Carrying a lower bound's operators from one geometry to the next: 4 electrons in 4 orbitals of triplet vinylsilane with its C1–H5 bond stretched to 2.80 Å

Triplet vinylsilane (C₂H₆Si, SMILES C=C[SiH3], with its heavy atoms numbered from the left), with its C1–H5 bond stretched from 1.08 to 2.80 Å. Bond lengths in Å: C1–C2 1.41. We keep 4 electrons in 4 atom-centred combinations of ROHF/cc-pVDZ orbitals of the triplet, and freeze the other 28. They are 1 = sp(C1), 2 = p(C2), 3 = s(H5), 4 = p(C1).

Let a_p and b_p remove an up and a down electron from orbital p, and E_pq = a_p†a_q + b_p†b_q. Then H = Σ h_pq E_pq + ½ Σ (pq|rs) (E_pq E_rs − δ_qr E_ps) is defined by these rounded integrals, with h_pq = h_qp and (pq|rs) = (qp|rs) = (rs|pq). Any others are set to zero. That can drop small repulsion integrals, apart from their mean field, which we add to h. With that and the rounding, this H is only a model of the active space. Energies are in millihartree.
h11 = −1413, h22 = −1094, h33 = −1021, h44 = −1313, h12 = 112, h13 = −27, h14 = −22, h23 = −4, h24 = 4, h34 = −1
(11|11) = 606, (11|22) = 315, (11|33) = 211, (11|44) = 496, (22|22) = 601, (22|33) = 140, (22|44) = 312, (33|33) = 628, (33|44) = 179, (44|44) = 525
(12|12) = 7, (14|14) = 33, (24|24) = 3
(11|12) = 18, (11|13) = −6, (11|14) = 3, (11|24) = −2, (22|12) = 16, (22|13) = −3, (22|14) = −4, (22|23) = −2, (22|24) = −5, (33|13) = −5, (33|14) = 3, (44|12) = 14, (44|13) = −6, (44|14) = 5, (44|24) = −6

E₀ is the lowest energy of this finite-basis H for N↑ = 3 up and N↓ = 1 down electrons. Write u_p = a_p†a_p and d_p = b_p†b_p for the occupations. ⟨H⟩ is linear in the moments, the expectation values of normal-ordered products, which make up the reduced density matrices (RDMs). As H is real, we can take the state to be real, so that a product and its adjoint have the same moment. Minimizing ⟨H⟩ over all values of the moments that meet a chosen set of necessary conditions is a semidefinite program, and gives a lower bound (the variational 2-RDM method, or bootstrap).

The N-representability conditions that we impose are:
- Sum rules: ⟨(N↑ − 3)X⟩ = ⟨(N↓ − 1)X⟩ = 0, where X is 1, a_p†a_q or b_p†b_q.
- Box bounds: a product of occupations has a moment between 0 and 1, and any other moment is within ±0.5.
- ⟨A†A⟩ ≥ 0 for each single operator A that is a product of one or two creators or annihilators.
- The square O†O has ⟨O†O⟩ ≥ 0 for every real combination O of the operators in a chosen basis, so that their moment matrix ⟨A†B⟩ is positive semidefinite. It has a block for each way of changing N↑ and N↓: a†a (with b†b and 1), a†b, b†a, aa, ba, bb, a†a†, a†b†, b†b†, a, b, a† and b†. Complete blocks give the P (pair), Q (hole pair) and G (particle–hole) conditions.

This H is small enough to diagonalize, so we do that first. To make a trial state, we take the main kets of the exact lowest state, and optimize and round their amplitudes. This trial state, which we don't normalize, gives an upper bound. In its kets, pq creates the singlet pair a_p†b_q† + a_q†b_p†, pp creates a_p†b_p†, and a lone p creates a_p†.
ψ = 200|12 3 4⟩ − 141|11 3 4⟩ − 99|22 3 4⟩ − 26|14 2 3⟩ + 20|11 2 3⟩ − 18|33 2 4⟩ − 16|11 2 4⟩ + 16|33 1 4⟩ + 13|22 1 3⟩ − 10|22 1 4⟩ − 9|13 2 4⟩ + 7|44 2 3⟩ − 5|44 1 3⟩
Its energy is U ≈ −3386.156, and its correlation energy, counted from the determinant of its most occupied natural orbitals, is 34. The orbitals hold 1.10, 0.90, 1.00 and 1.00 electrons. By the gap we mean U minus the lower bound, and by a gain or loss a rise or fall of the lower bound. We also solve with complete blocks beforehand, and use that bound and E₀ to judge our progress and decide when to stop.

We start with an empty basis. The bound is then −3836.

At each step we look for single operators or small groups that would rule out the current minimizer, and shortlist them, mainly by cheap estimates that use ψ. We try each candidate by solving again, and keep the one that raises the bound most per operator. Those that we show or work through are picked afterwards: the winner, and a sample that favours large gains and violations. Choices are made before rounding, and ties or very near ties are broken arbitrarily. Gains, losses and computed bounds follow from the rounded gaps, so a very small gain or loss shows as zero. Moments, matrix entries, weights and other diagnostics are each rounded from unrounded values, so they can disagree in the last digits, or show as zero when small. Numbers are computed in floating point unless they are called proved. Proved bounds are rounded outwards, and the windows between them come from the printed numbers, as do percentages. By the minimizer we mean the optimal moments, taken near their analytic centre if they aren't unique.

The dual solution is a certificate: it writes ⟨H⟩ as the bound plus nonnegative terms, such as weighted squares. A term's slack is its value in ψ, so the slacks add up to the gap and show where the bound, or ψ, falls short. In a tight certificate, an operator's square can therefore have a large weight only if the operator nearly annihilates ψ. A certificate's split into squares isn't unique, so squares that we quote in different places can come from different splits.

Step 1. The gap is 450. We try 22 candidates, and show 4.
Terms with most slack, taking at most one from each block: 66(0.5 + ⟨a1†b1†b4a4⟩) has 33; 72(0.5 − ⟨b1†b3⟩) has 32; 66(0.5 + ⟨a1†b4†b1a4⟩) has 30.
The off-diagonal moments that lower the minimizer's energy most, relative to ψ, are ⟨a1†b1†b4a4⟩ = −0.5 (0.00 in ψ; coefficient 66 in ⟨H⟩, counting every term with this moment), ⟨a1†b4†b1a4⟩ = −0.5 (−0.05 in ψ; coefficient 66 in ⟨H⟩) and ⟨a1†a3⟩ = 0.5 (0.04 in ψ; coefficient −54 in ⟨H⟩).
Gains from some candidates: a1†a4 and b1†b4 → 33; b3†b1, b3†b2 and b3†b4 → 45; a1†b4 and a4†b1 → 33; b1a1 and b4a4 → 33.
A larger group can help where its members can't. So when progress is slow, we may also add many of a block's operators at once, and repeatedly drop those that the certificate needs least. Of the groups along the way that are small enough for one step (never over 14) and keep over 15% of the gain that the pruning starts with, we take the one that gains most per operator. Blocks that are hardly violated or lack fewer than four operators are left out. A dash means that the operators added gain too little to be worth pruning, or that pruning left no such group.
block | lowest eigenvalue if complete | missing operators | gain from all | group left by pruning | its gain | per operator
a†a | −3.9 | 33 | 446 | u1, a1†a2, a1†a4, a2†a1, u2, d1, b1†b2, b1†b4, d4 | 209 | 23
a†b | −1.5 | 16 | 411 | a1†b1, a1†b2, a1†b3, a1†b4, a2†b1, a2†b2, a2†b3, a2†b4, a3†b1, a3†b2, a4†b1, a4†b2, a4†b4 | 282 | 22
b†a | −1.7 | 16 | 88 | b3†a1, b3†a2 | 30 | 15
aa | −1.0 | 6 | 37 | – | – | –
ba | −2.3 | 16 | 288 | b1a1, b2a1, b4a1, b1a2, b2a2, b4a2, b1a3, b2a3, b1a4, b2a4, b4a4 | 225 | 20
bb | −1.0 | 6 | 26 | – | – | –
a†a† | −0.50 | 6 | 2 | – | – | –
a†b† | −2.0 | 16 | 256 | a1†b1†, a1†b2†, a1†b3†, a1†b4†, a2†b1†, a2†b2†, a2†b3†, a2†b4†, a4†b1†, a4†b4† | 166 | 17
b†b† | −1.5 | 6 | 53 | b1†b3†, b2†b3† | 28 | 14
a | −0.53 | 4 | 8 | – | – | –
b | −1.0 | 4 | 74 | b1, b2, b3 | 61 | 20
a† | −0.82 | 4 | 72 | a1†, a2†, a3† | 58 | 19
b† | −0.59 | 4 | 5 | – | – | –
We keep u1, a1†a2, a1†a4, a2†a1, u2, d1, b1†b2, b1†b4 and d4.

In tables, O combines the new operators, and perhaps some already in the basis, so that its square has a negative average at the minimizer.

Steps 2 to 17, showing only what we keep:
step | gap | add | O | ⟨O†O⟩ | in ψ | gain
2 | 240.5 | a4†a1 | a4†a1 + b1†b4 | −1.0 | 0.02 | 36.4
3 | 204.1 | d2 | a4†a1 + b1†b4 − d2 | −1.5 | 0.47 | 36.1
4 | 168.0 | b1†b3 | b1†b3 − 0.7 d1 − 0.7 b1†b2 | −1.4 | 0.05 | 38.3
5 | 129.7 | b2†b1 | b2†b1 + 0.9 u2 + 0.7 d2 + 0.6 b1†b2 | −0.49 | 0.26 | 19.9
6 | 109.8 | a3†a1 | a3†a1 + 0.7 a4†a1 − 0.7 d4 | −1.3 | 0.02 | 17.1
7 | 92.7 | u3 | b1†b4 + 0.9 a4†a1 − 0.7 u3 | −0.76 | 0.43 | 29.5
8 | 63.2 | b3†b1 | b2†b1 + 0.8 b3†b1 + 0.7 d2 | −0.33 | 0.45 | 17.1
9 | 46.1 | b2†b4 | b2†b4 − 0.7 u1 + 0.6 u3 | −1.1 | 0.16 | 11.6
10 | 34.5 | a4†a2 | a4†a2 + 0.7 b2†b4 − 0.7 d4 | −1.3 | 0.02 | 12.3
11 | 22.24 | a1†a3 | a1†a2 + 0.9 u1 − 0.6 a1†a3 + 0.3 b2†b1 | −0.12 | 0.20 | 6.28
12 | 15.96 | a2†a4 | b2†b4 + 0.6 a2†a4 | −0.38 | 0.27 | 3.22
13 | 12.74 | b2†b3 | b2†b3 − b2†b4 | −2.0 | 0.01 | 3.17
14 | 9.57 | a2†a3 | d2 − 0.9 a2†a3 + 0.6 a1†a3 + 0.5 b2†b1 | −0.61 | 0.30 | 2.16
15 | 7.41 | 1 | b2†b4 + 0.7 u3 + 0.5 u1 + 0.5 u2 − 1.2 | −0.039 | 0.013 | 1.37
16 | 6.04 | a1†b2, a2†b1, a2†b2, a4†b4 | a2†b1 − a4†b4 + 0.9 a2†b2 − 0.7 a1†b2 | −0.40 | <0.001 | 5.14
17 | 0.901 | b4†b1 | a4†a1 + 0.8 a4†a2 − 0.5 b2†b3 + 0.2 b4†b1 − 0.1 | −0.010 | 0.0036 | 0.428

With 28 operators added, the gap is 0.473. We stop here to keep the program small. The gap misses our target of 0.463 by a factor of about 1.02, so we loosen our targets for the later geometries by that factor. We try removing each operator in turn, but drop none.

The sum-of-squares certificate for the conditions that we chose, rounded to rational numbers and verified in exact arithmetic, proves E₀ ≥ −3386.629. These are some of its main squares:
weight | operator | slack
528 | u3 − 0.78 d4 − 0.7 d1 − 0.59 + … | 0.117
313 | u2 + 0.95 d2 − 0.41 a1†a2 − 1.2 + … | 0.100
132 | a1†b2 − 0.77 a2†b2 − 0.39 a2†b1 + … | <0.0001
114 | d1 + 0.66 u1 − 0.41 b2†b1 − 0.81 + … | 0.038
To see why u3 and the constant go together, note that u3|12 3 4⟩ = |12 3 4⟩. So this ket of ψ is annihilated by u3 − 1. Its square averages to 0.004 in ψ, against 1.0 for u3 alone.
The operator a2†b2 + a2†b1 takes an electron from the antibonding combination of p(C2) and sp(C1), φ2 + φ1 (where φ_p is orbital p), which holds only 0.05 down electrons. So its square averages to only 0.033 in ψ, against 0.38 for a2†b2 alone.

With the trial state, we have proved −3386.629 ≤ E₀ ≤ −3386.155, a window of 0.474, or 1.4% of ψ's correlation energy. Our earlier diagonalization gave E₀ ≈ −3386.187, so the lower bound is off by 0.442 and the upper by 0.032.

The next geometry: 4 electrons in 4 orbitals of triplet vinylsilane with its C1–H5 bond stretched to 2.25 Å. We number each geometry's orbitals to match the last as well as we can, by their names, integrals and mean-field density, and carry each operator over by those numbers. H now has these integrals:
h11 = −1467, h22 = −1117, h33 = −1117, h44 = −1352, h12 = 112, h13 = −66, h14 = −22, h23 = −5, h24 = 4
(11|11) = 617, (11|22) = 317, (11|33) = 262, (11|44) = 501, (22|22) = 597, (22|33) = 161, (22|44) = 312, (33|33) = 632, (33|44) = 215, (44|44) = 525
(12|12) = 7, (13|13) = 3, (14|14) = 34, (24|24) = 3
(11|12) = 19, (11|13) = −7, (11|14) = 2, (11|23) = −2, (11|24) = −2, (22|12) = 15, (22|13) = −4, (22|14) = −4, (22|23) = −4, (22|24) = −4, (33|12) = 2, (33|13) = −4, (33|14) = 3, (33|23) = −3, (44|12) = 14, (44|13) = −8, (44|14) = 5, (44|24) = −6
(14|34) = −2

As before, we first diagonalize H, solve with complete blocks, and make a trial state:
ψ = 50|12 3 4⟩ − 37|11 3 4⟩ − 26|22 3 4⟩ − 11|33 2 4⟩ − 10|11 2 4⟩ + 8|33 1 4⟩ − 8|34 1 2⟩ + 5|11 2 3⟩ − 5|22 1 4⟩ + 3|22 1 3⟩
Its energy is U ≈ −3500.561, and its correlation energy, counted from the determinant of its most occupied natural orbitals, is 34. The orbitals hold 1.09, 0.90, 1.01 and 1.00 electrons.

With the same 28 operators, the bound is −3510.47 and the gap is 9.91. This is what removing some of them would lose, for the last H and for this one:
operator | loss before | loss now
u1 | 8.54 | 12.89
a1†a3 | 4.19 | 14.27
a2†a3 | 1.921 | 4.76
a2†a4 | 1.266 | 1.51
b2†b1 | 23.04 | 22.8
b2†b4 | 12.26 | 11.24
b3†b1 | 4.20 | 14.05
b4†b1 | 0.428 | 0.70
a1†b2 | 3.56 | 3.87

Step 1. The gap is 9.91. We try 25 candidates, and show 12.
Slack in each block or other part of the certificate, leaving out any that rounds to zero: box bounds 8.0, a†a 1.9.
Terms with most slack: 4.0(0.5 − ⟨a1†b4†b3a4⟩) has 2.0; 4.0(0.5 − ⟨a1†b3†b4a4⟩) has 2.0.
(a) The minimizer has ⟨a1†b4†b3a4⟩ = 0.5 (−0.01 in ψ; coefficient −4 in ⟨H⟩), ⟨u1⟩ = 0.54, ⟨d3⟩ = 0.06, ⟨u1u4⟩ = 0.53 and ⟨d3d4⟩ = 0. For O = a4†a1 − b4†b3,
⟨O†O⟩ = [⟨u1⟩ − ⟨u1u4⟩] + [⟨d3⟩ − ⟨d3d4⟩] − 2⟨a1†b4†b3a4⟩ = 0.01 + 0.06 − 1.00 = −0.93, against 0.070 in ψ.
Adding b4†b3 would constrain ⟨a1†b4†b3a4⟩ and ⟨a1†b3†b4a4⟩, whose box-bound terms have slack 2.0 + 2.0 = 4.0. It gains 3.95.
(b) The minimizer has ⟨a1†b3†b4a4⟩ = 0.5 (0.00 in ψ; coefficient −4 in ⟨H⟩), ⟨u1d3⟩ = 0.04 and ⟨u4d4⟩ = 0.00. For O = b3a1 − b4a4,
⟨O†O⟩ = ⟨u1d3⟩ + ⟨u4d4⟩ − 2⟨a1†b3†b4a4⟩ = 0.04 + 0.00 − 1.00 = −0.96, against 0.02 in ψ.
Adding b3a1 and b4a4 would constrain ⟨a1†b3†b4a4⟩, whose box-bound term has slack 2.0. They gain 1.95.
Gains from other candidates: a3†a2 → 0.66; a3†a4 → 3.91; a4†a3 → 3.90; b3†b4 → 3.93; a1†b3 → 2.11; a3†b1 → 1.99; a3†b3 → 0.15; b4a1 and b3a4 → 1.90; a1†b3†, a3†b1† and a4†b4† → 3.75; a3†b1† and a4†b4† → 1.95.
We keep b4†b3, which moves an electron from s(H5) to p(C1). Note that b4†b3|33 2 4⟩ = −b4†b1|12 3 4⟩. These kets have amplitudes −11 and 50 in ψ, so they cancel in b4†b3 − 0.22 b4†b1. Its square averages to 0.0046 in ψ, against 0.033 for b4†b3 alone. The new certificate has b4†b3 in the square of b1†b4 − 0.5 b2†b4 − 0.42 b4†b3 + 0.18 a4†a1 + 0.13 b4†b1 + …, with weight 26, and its cross terms with b4†b3 supply all of the coefficient −4 of ⟨a1†b4†b3a4⟩ in ⟨H⟩.

Step 2. The gap is 5.96. We try 24 candidates, and show 6.
Slack by part: box bounds 4.0, a†a 2.0.
Terms with most slack: 4.0(0.5 − ⟨a3†b1†b4a4⟩) has 2.0; 4.0(0.5 − ⟨a3†b4†b1a4⟩) has 2.0; the square of a3†a1 − 0.73 u2 − 0.51 d2 + 0.92 + … with weight 76 has 0.7.
Off the diagonal, the energy is lowered most by ⟨b1†b3⟩ = 0.148 (0.123 in ψ; coefficient −132 in ⟨H⟩), ⟨a3†b1†b4a4⟩ = 0.5 (0.00 in ψ; coefficient −4 in ⟨H⟩), ⟨a1†a3⟩ = 0.110 (0.096 in ψ; coefficient −132 in ⟨H⟩) and ⟨a3†b4†b1a4⟩ = 0.5 (0.01 in ψ; coefficient −4 in ⟨H⟩).
add | O | ⟨O†O⟩ | in ψ | gain
a4†a3 | a4†a3 − b1†b4 | −1.0 | 0.02 | 3.92
a3†a4 | a3†a4 − b1†b4 | −1.0 | 0.01 | 3.92
a3†b1 | a3†b1 + a4†b4 | −1.0 | <0.01 | 2.01
a3†b3 | a2†b1 + a3†b3 + 0.5 a2†b2 | −0.12 | 0.002 | 0.17
b1a3, b4a4 | b4a4 − 0.6 b1a3 | −0.41 | 0.19 | 1.83
a3†b4†, a4†b1† | a3†b4† − a4†b1† | −1.0 | 0.01 | 1.93
We keep a4†a3, which moves an electron from s(H5) to p(C1). Note that a4†a3|11 2 3⟩ = −a1†a3|12 3 4⟩. These kets have amplitudes 5 and 50 in ψ, so they cancel in a4†a3 + 0.1 a1†a3. Its square averages to 0.0087 in ψ, against 0.013 for a4†a3 alone. The new certificate has a4†a3 in the square of a4†a1 − 0.58 a4†a3 + 0.13 b1†b4 − 0.06 a1†a3 − 0.13 + …, with weight 26, and its cross terms with a4†a3 supply all of the coefficient −4 of ⟨a3†b1†b4a4⟩ in ⟨H⟩.

If a square averages to −v at the minimizer, forcing it up to zero should raise the bound by about kv²/2, where k is its stiffness. A new operator often gains more than that, since it allows other squares too. One extra solve gives the stiffness of every square: 1/k = gᵀ(∇²Φ)⁻¹g, where g is the gradient of that average with respect to the independent moments, and Φ = −μ Σ log det is the interior-point solver's barrier, summed over the blocks and scalar inequalities, at the central path's point with μ = gap/200. These estimates can be a poor guide, so we leave them out at steps where box bounds account for much of the gap, and out of a step's table, or its set of worked examples, if that has an estimate far above the gap.

Step 3. The gap is 2.041. We try 22 candidates, and show 12.
Terms with most slack: the square of a3†a1 − 0.62 d2 − 0.53 u2 + 0.53 + … with weight 70 has 0.6.
(a) The minimizer has ⟨a2†b1†b3a3⟩ = 0.055 (0.01 in ψ; coefficient 0 in ⟨H⟩), ⟨u2⟩ = 0.507, ⟨d1⟩ = 0.54, ⟨d3⟩ = 0.056, ⟨u2u3⟩ = 0.468, ⟨d1d3⟩ = 0, ⟨u2b1†b3⟩ = 0.09 and ⟨a2†b3†b1a3⟩ = 0.09. For O = a3†a2 − 0.9 b1†b3 + 0.2 u2 − 0.2 b3†b1,
⟨O†O⟩ = [⟨u2⟩ − ⟨u2u3⟩] + 0.81[⟨d3⟩ − ⟨d1d3⟩] + 0.04⟨u2⟩ + 0.04[⟨d1⟩ − ⟨d1d3⟩] − 1.8⟨a2†b1†b3a3⟩ − 0.4⟨a2†b3†b1a3⟩ − 0.44⟨u2b1†b3⟩ = 0.126 (diagonal) − 0.175 (cross terms) = −0.049, against 0.021 in ψ.
Adding a3†a2 would give the enlarged matrix the lowest eigenvalue −0.048, whose eigenvector's square has stiffness 6.2, which suggests a gain of 0.007. It gains 0.743.
(b) The minimizer has ⟨d3⟩ = 0.056 (0.033 in ψ). For A = a3†b3† and B = a1†b3†,
⟨A†A⟩ = 1 − ⟨u3⟩ − ⟨d3⟩ + ⟨u3d3⟩ = 0.0160
⟨A†B⟩ = −⟨a1†a3⟩ + ⟨d3a1†a3⟩ = −0.0883, ⟨B†B⟩ = 1 − ⟨u1⟩ − ⟨d3⟩ + ⟨u1d3⟩ = 0.438
So O = A + 0.2B has ⟨O†O⟩ = −0.0018, against 0.00001 in ψ.
Adding a1†b3† and a3†b3† would give eigenvalue −0.0017 and stiffness 66000, so we expect 0.10. They gain 0.158.
Gains from other candidates: a3†a2, b3†b2 and b3†b4 → 1.036; b3†b2 → 0.223; b3†b4 → 0.162; b4†b2 → 0.177; a1†b1 → 0.094; a2†b4 → 0.037; a3†b3 → 0.237; a3†b4 → 0.036; a4†b3 → 0.069; b1a2 and b2a2 → 0.118.
We keep a3†a2, which moves an electron from p(C2) to s(H5).

With 3 operators added, the gap is 1.298. We stop here, because the gap meets our loosened target of 1.449, and it meets the original one of 1.419 too. Complete blocks would leave 0.492. We try removing each operator in turn, but drop none.

The sum-of-squares certificate for the conditions that we chose, rounded to rational numbers and verified in exact arithmetic, proves E₀ ≥ −3501.860. These are some of its main squares:
weight | operator | slack
506 | d2 − 0.56 u3 + 0.54 d1 − 0.5 + … | 0.19
239 | u3 + 0.91 u2 − 0.9 d4 − 1.27 + … | 0.17
168 | a1†b2 − 0.9 a2†b2 − 0.48 a2†b1 | 0.03
35 | a2†b1 + 0.72 a2†b2 − 0.23 a4†b4 | 0.004
Note that u3|12 3 4⟩ = |12 3 4⟩. So this ket of ψ is annihilated by u3 − 1. Its square averages to 0.025 in ψ, against 1.0 for u3 alone.

With the trial state, we have proved −3501.860 ≤ E₀ ≤ −3500.561, a window of 1.299, or 3.8% of ψ's correlation energy. Our earlier diagonalization gave E₀ ≈ −3501.053, so the lower bound is off by 0.807 and the upper by 0.492.

The next geometry: 4 electrons in 4 orbitals of triplet vinylsilane with its C1–H5 bond stretched to 1.85 Å. The orbitals are now 1 = sp(C1→H5), 2 = p(C2), 3 = s(H5), 4 = p(C1). H now has these integrals:
h11 = −1558, h22 = −1133, h33 = −1226, h44 = −1384, h12 = 95, h13 = −122, h14 = −19, h23 = −1, h24 = 1
(11|11) = 677, (11|22) = 293, (11|33) = 338, (11|44) = 516, (22|22) = 535, (22|33) = 183, (22|44) = 301, (33|33) = 640, (33|44) = 259, (44|44) = 529
(12|12) = 3, (13|13) = 10, (14|14) = 41, (24|24) = 2, (34|34) = 2
(11|12) = 11, (11|13) = −15, (11|14) = 3, (11|23) = −4, (22|12) = 2, (22|13) = −8, (22|14) = −3, (22|23) = −6, (33|12) = 5, (33|13) = −3, (33|14) = 2, (33|23) = −13, (44|12) = 4, (44|13) = −18, (44|14) = 6, (44|23) = −3, (44|24) = −2, (44|34) = 3

As before, we first diagonalize H, solve with complete blocks, and make a trial state:
ψ = 50|13 2 4⟩ + 34|33 2 4⟩ + 33|11 2 4⟩ + 23|11 3 4⟩ − 21|12 3 4⟩ + 17|22 3 4⟩ − 14|33 1 4⟩ + 10|14 2 3⟩ + 9|22 1 4⟩ − 4|11 2 3⟩ − 3|33 1 2⟩
Its energy is U ≈ −3659.662, and its correlation energy, counted from the determinant of its most occupied natural orbitals, is 43. The orbitals hold 1.02, 0.96, 1.02 and 1.00 electrons.

With the same 31 operators, the bound is −3668.36 and the gap is 8.70. This is what removing some of them would lose, for the last H and for this one:
operator | loss before | loss now
u1 | 13.02 | 17.16
a1†a2 | 25.88 | 8.54
a2†a1 | 0.070 | 0.33
a2†a4 | 1.76 | 1.16
b1†b2 | 1.458 | 1.78
b1†b3 | 14.48 | 28.1
d2 | 36.1 | 46.1
b2†b3 | 4.88 | 11.92
b2†b4 | 11.19 | 4.11
b4†b1 | 2.94 | 1.31

Step 1. The gap is 8.70. We try 22 candidates, and show 8.
Slack by part: box bounds 2.0, a†a 6.6, a†b 0.1.
(a) The minimizer has ⟨a3†b3†b4a4⟩ = −0.5 (0.00 in ψ; coefficient 4 in ⟨H⟩), ⟨u3⟩ = 0.61, ⟨u4⟩ = 0.98, ⟨d3⟩ = 0.43, ⟨d4⟩ = 0.02, ⟨u3d3⟩ = 0.14 and ⟨u4d4⟩ = 0.00. For O = a4†b4† + 0.9 a3†b3†,
⟨O†O⟩ = [1 − ⟨u4⟩ − ⟨d4⟩ + ⟨u4d4⟩] + 0.81[1 − ⟨u3⟩ − ⟨d3⟩ + ⟨u3d3⟩] + 1.8⟨a3†b3†b4a4⟩ = 0.00 + 0.08 − 0.90 = −0.82, against 0.10 in ψ.
Adding a3†b3† and a4†b4† gains 1.89.
(b) The minimizer has ⟨u3u4⟩ = 0.59 and ⟨d3d4⟩ = 0. For O = a4†a3 + b3†b4,
⟨O†O⟩ = [⟨u3⟩ − ⟨u3u4⟩] + [⟨d4⟩ − ⟨d3d4⟩] + 2⟨a3†b3†b4a4⟩ = 0.02 + 0.02 − 1.00 = −0.96, against 0.02 in ψ.
Adding b3†b4 gains 2.93.
Gains from other candidates: a3†a4 → 2.51; b4†b2 → 0.44; a3†b2 → 0.19; a3†b3 → 0.72; a3†b4 and a4†b3 → 2.05; b3a3 and b4a4 → 1.96.
We keep b3†b4, which moves an electron from p(C1) to s(H5). The new certificate has b3†b4 in the square of b3†b4 − 0.87 b2†b4 + 0.24 b1†b4 + 0.06 a4†a3 + …, with weight 32, and its cross terms with b3†b4 supply all of the coefficient 4 of ⟨a3†b3†b4a4⟩ in ⟨H⟩.

Step 2. The gap is 5.77. We try 24 candidates, and show 12.
Slack by part: a†a 5.8.
(a) The minimizer has ⟨a3†b4†b1a4⟩ = −0.069 (0.03 in ψ; coefficient 0 in ⟨H⟩), ⟨u4⟩ = 0.98, ⟨d4⟩ = 0.02, ⟨u1u4⟩ = 0.50, ⟨u3u4⟩ = 0.59, ⟨d1d4⟩ = 0, ⟨u4a1†a3⟩ = 0.37 and ⟨a1†b4†b1a4⟩ = −0.08. For O = b1†b4 + 0.6 a3†a4 + 0.5 a1†a4,
⟨O†O⟩ = [⟨d4⟩ − ⟨d1d4⟩] + 0.36[⟨u4⟩ − ⟨u3u4⟩] + 0.25[⟨u4⟩ − ⟨u1u4⟩] + 1.2⟨a3†b4†b1a4⟩ + ⟨a1†b4†b1a4⟩ − 0.6⟨u4a1†a3⟩ = 0.020 + 0.140 + 0.120 − 0.083 − 0.080 − 0.222 = −0.105, against 0.018 in ψ.
Adding a3†a4 would give eigenvalue −0.10 and stiffness 14, so we expect 0.07. It gains 1.12.
(b) The minimizer has ⟨d2b1†b3⟩ = 0.012 (0.000 in ψ; coefficient −16 in ⟨H⟩), ⟨d1d2⟩ = 0 and ⟨d2d3⟩ = 0. For O = b2b1 + b3b2,
⟨O†O⟩ = ⟨d1d2⟩ + ⟨d2d3⟩ − 2⟨d2b1†b3⟩ = 0.000 + 0.000 − 0.024 = −0.024, against 0 in ψ.
Adding b2b1 and b3b2 would give eigenvalue −0.012 and stiffness 6000, so we expect 0.43. They gain 0.58.
(c) The minimizer has ⟨a1†b4†b3a4⟩ = −0.062 (−0.034 in ψ; coefficient 0 in ⟨H⟩), ⟨u1d3⟩ = 0.313 (0.27 in ψ), ⟨a1†b2†b3a2⟩ = 0.083 (0.071 in ψ; coefficient 0 in ⟨H⟩), ⟨d2⟩ = 0.070, ⟨d3⟩ = 0.425, ⟨d4⟩ = 0.016, ⟨u2d2⟩ = 0.032, ⟨u4d4⟩ = 0.001 and ⟨a2†b4†b2a4⟩ = 0.024. For O = a1†b3 − a4†b4 + 0.9 a2†b2,
⟨O†O⟩ = [⟨d3⟩ − ⟨u1d3⟩] + [⟨d4⟩ − ⟨u4d4⟩] + 0.81[⟨d2⟩ − ⟨u2d2⟩] + 2⟨a1†b4†b3a4⟩ − 1.8⟨a1†b2†b3a2⟩ + 1.8⟨a2†b4†b2a4⟩ = 0.112 + 0.015 + 0.031 − 0.124 − 0.149 + 0.043 = −0.072, against 0.0026 in ψ.
Adding a1†b3 would give eigenvalue −0.032 and stiffness 340, so we expect 0.17. It gains 0.50.
Gains from other candidates: b3†b2 → 0.90; b4†b2 → 0.12; a2†b3 → 0.30; a2†b3, a3†b2 and a3†b3 → 1.06; a2†b3 and a3†b3 → 0.89; a3†b1 → 0.75; a3†b3 → 0.61; b1a1, b1a3 and b3a3 → 1.96; a1†b1†, a3†b1† and a3†b3† → 2.82.
We keep a3†a4, which moves an electron from p(C1) to s(H5). The operator a3†a4 + 0.8 a1†a4 puts an electron into the bonding combination of s(H5) and sp(C1→H5), φ3 + 0.8φ1, which already holds 0.95 up electrons. So its square averages to only 0.078 in ψ, against 0.36 for a3†a4 alone.

Step 3. The gap is 4.65. We try 23 candidates, and show 10.
Terms with most slack: the square of d1 − 0.8 b1†b3 − 0.65 u3 + 0.71 + … with weight 69 has 3.0.
Off the diagonal, the energy is lowered most by ⟨a1†b1†b3a3⟩ = 0.00 (0.11 in ψ; coefficient 20 in ⟨H⟩), ⟨a1†b3†b1a3⟩ = 0.21 (0.30 in ψ; coefficient 20 in ⟨H⟩) and ⟨u3b2†b3⟩ = −0.055 (−0.086 in ψ; coefficient −26 in ⟨H⟩).
add | lowest eigenvector of the enlarged matrix | eigenvalue −v | eigenvector's square in ψ | k | kv²/2 | gain
b3†b2 | 0.7 b3†b2 + 0.4 a2†a1 + 0.3 a3†a1 − 0.2 a2†a3 + … | −0.13 | 0.007 | 15 | 0.13 | 0.71
a1†b3 | 0.5 a1†b3 − 0.5 a4†b4 + 0.5 a1†b2 + 0.4 a2†b2 + … | −0.016 | 0.0005 | 380 | 0.05 | 0.18
a2†b3 | 0.6 a2†b3 − 0.6 a1†b2 − 0.4 a2†b1 − 0.1 a4†b4 + … | −0.056 | 0.011 | 33 | 0.05 | 0.18
a2†b3, a3†b2, a3†b3 | 0.6 a2†b3 − 0.6 a1†b2 + 0.4 a3†b3 + 0.3 a3†b2 + … | −0.11 | 0.001 | 15 | 0.09 | 0.40
a3†b1 | 0.6 a2†b2 − 0.6 a3†b1 − 0.4 a4†b4 + 0.3 a1†b2 + … | −0.014 | 0.0003 | 1100 | 0.11 | 0.22
a3†b4 | 0.7 a3†b4 − 0.5 a2†b1 − 0.4 a2†b2 + 0.1 a4†b4 + … | −0.0036 | 0.00003 | 570 | <0.01 | 0.02
a4†b2 | 0.7 a4†b2 − 0.5 a2†b1 − 0.4 a2†b2 + 0.3 a4†b4 + … | −0.0027 | 0.00073 | 3400 | 0.01 | 0.03
b1a1, b3a1, b3a3 | 0.6 b1a1 − 0.6 b3a1 + 0.5 b3a3 | −0.064 | 0.015 | 1200 | 2.5 | 1.83
a1†b1†, a1†b3†, a3†b3† | 0.7 a3†b3† + 0.5 a1†b3† + 0.5 a1†b1† | −0.053 | 0.013 | 2200 | 3.1 | 2.75
a1†b1†, a3†b1†, a3†b3† | 0.6 a3†b1† + 0.6 a3†b3† + 0.6 a1†b1† | −0.073 | 0.012 | 1200 | 3.2 | 2.65
We keep a1†b1†, a1†b3† and a3†b3†. The operator a1†b3† + 1.2 a3†b3† puts an electron into the bonding combination of sp(C1→H5) and s(H5), φ1 + 1.2φ3, which already holds 0.95 up electrons. So its square averages to only 0.049 in ψ, against 0.40 for a1†b3† alone. The new certificate has a1†b3† in the square of a3†b3† + 0.69 a1†b3† + 0.33 a1†b1†, with weight 65, and its cross terms with a1†b3† supply −90 of the coefficient −244 of ⟨a1†a3⟩ in ⟨H⟩.

Steps 4 to 6, showing only what we keep:
step | gap | add | O | ⟨O†O⟩ | in ψ | gain
4 | 1.899 | a3†b1† | a3†b1† + 0.8 a3†b3† + 0.7 a1†b1† | −0.026 | 0.0060 | 0.373
5 | 1.526 | a2†b3 | a2†b3 − 0.9 a1†b2 − 0.9 a2†b1 | −0.076 | 0.0073 | 0.402
6 | 1.124 | a1†b1 | a1†b2 − 0.6 a4†b4 + 0.4 a1†b1 | −0.0036 | 0.00019 | 0.332

With 8 operators added, the gap is 0.792. We stop here, because the gap meets our loosened target of 1.010, and it meets the original one of 0.989 too. Complete blocks would leave 0.285. We try removing each operator in turn, but drop none.

The sum-of-squares certificate for the conditions that we chose, rounded to rational numbers and verified in exact arithmetic, proves E₀ ≥ −3660.454. These are some of its main squares:
weight | operator | slack
459 | d2 + 0.84 d1 + 0.52 d4 − 0.71 + … | 0.13
308 | a2†b1 + 0.42 a2†b2 − 0.24 a1†b1 − 0.1 a1†b2 + … | 0.001
213 | d4 − 0.89 u2 − 0.86 u3 + 1.28 + … | 0.15
56 | a3†a1 − 0.82 u3 − 0.72 a1†a3 + 0.52 b1†b3 + … | 0.05

With the trial state, we have proved −3660.454 ≤ E₀ ≤ −3659.661, a window of 0.793, or 1.8% of ψ's correlation energy. Our earlier diagonalization gave E₀ ≈ −3659.946, so the lower bound is off by 0.508 and the upper by 0.285.

The next geometry: one C–H σ bond and two unpaired electrons of triplet vinylsilane with its C1–H5 bond stretched to 1.55 Å. H now has these integrals:
h11 = −1647, h22 = −1150, h33 = −1319, h44 = −1426, h12 = 94, h13 = −196, h14 = −14, h23 = −2
(11|11) = 723, (11|22) = 292, (11|33) = 393, (11|44) = 527, (22|22) = 527, (22|33) = 196, (22|44) = 298, (33|33) = 696, (33|44) = 291, (44|44) = 521
(12|12) = 3, (13|13) = 11, (14|14) = 47, (24|24) = 2, (34|34) = 3
(11|12) = 12, (11|13) = −10, (11|14) = 2, (11|23) = −4, (22|13) = −6, (22|14) = −3, (22|23) = −5, (33|12) = 6, (33|13) = 3, (33|23) = −12, (33|34) = −2, (44|12) = 4, (44|13) = −15, (44|14) = 6, (44|23) = −2, (44|34) = 3
(14|34) = 2

As before, we first diagonalize H, solve with complete blocks, and make a trial state:
ψ = 100|13 2 4⟩ + 75|11 2 4⟩ + 69|33 2 4⟩ + 30|11 3 4⟩ + 23|22 3 4⟩ − 22|33 1 4⟩ − 18|24 1 3⟩ + 17|22 1 4⟩ − 5|11 2 3⟩ − 5|14 2 3⟩ − 3|33 1 2⟩ − 2|44 2 3⟩
Its energy is U ≈ −3906.032, and its correlation energy, counted from the determinant of its most occupied natural orbitals, is 29. The orbitals hold 1.04, 0.98, 0.98 and 1.00 electrons.

With the same 39 operators, the bound is −3906.398 and the gap is 0.366. This is what removing some of them would lose, for the last H and for this one:
operator | loss before | loss now
u3 | 23.95 | 23.52
b1†b3 | 4.03 | 5.01
b2†b3 | 11.50 | 10.62
a2†b2 | 0.796 | 0.284
a4†b4 | 0.549 | 0.300
a1†b3† | 0.601 | 0.443

We add nothing here, because the gap meets our loosened target of 0.606, and it meets the original one of 0.594 too. Complete blocks would leave 0.094. We try removing each operator in turn, but drop none.

The sum-of-squares certificate for the conditions that we chose, rounded to rational numbers and verified in exact arithmetic, proves E₀ ≥ −3906.399. These are some of its main squares:
weight | operator | slack
535 | d2 + 0.9 d1 + 0.55 d4 − 0.7 + … | 0.083
352 | a2†b1 + 0.36 a2†b2 − 0.22 a1†b1 − 0.09 a1†b2 + … | 0.0001
245 | u3 − 0.74 d4 + 0.69 u2 − 1.17 + … | 0.046
108 | u1 − 0.76 d4 + 0.66 u2 − 0.97 + … | 0.029

With the trial state, we have proved −3906.399 ≤ E₀ ≤ −3906.031, a window of 0.368, or 1.3% of ψ's correlation energy. Our earlier diagonalization gave E₀ ≈ −3906.126, so the lower bound is off by 0.273 and the upper by 0.095.

Here is a summary, with the gap that each H has if we give it the final basis, or complete blocks:
C1–H5 in Å | gap at first | added | dropped | kept | gap then | with the final basis | with complete blocks
2.8 | 450 | 28 | 0 | 28 | 0.473 | 0.173 | 0.031
2.25 | 9.91 | 3 | 0 | 31 | 1.298 | 0.804 | 0.492
1.85 | 8.70 | 8 | 0 | 39 | 0.792 | 0.792 | 0.285
1.55 | 0.366 | 0 | 0 | 39 | 0.366 | 0.366 | 0.094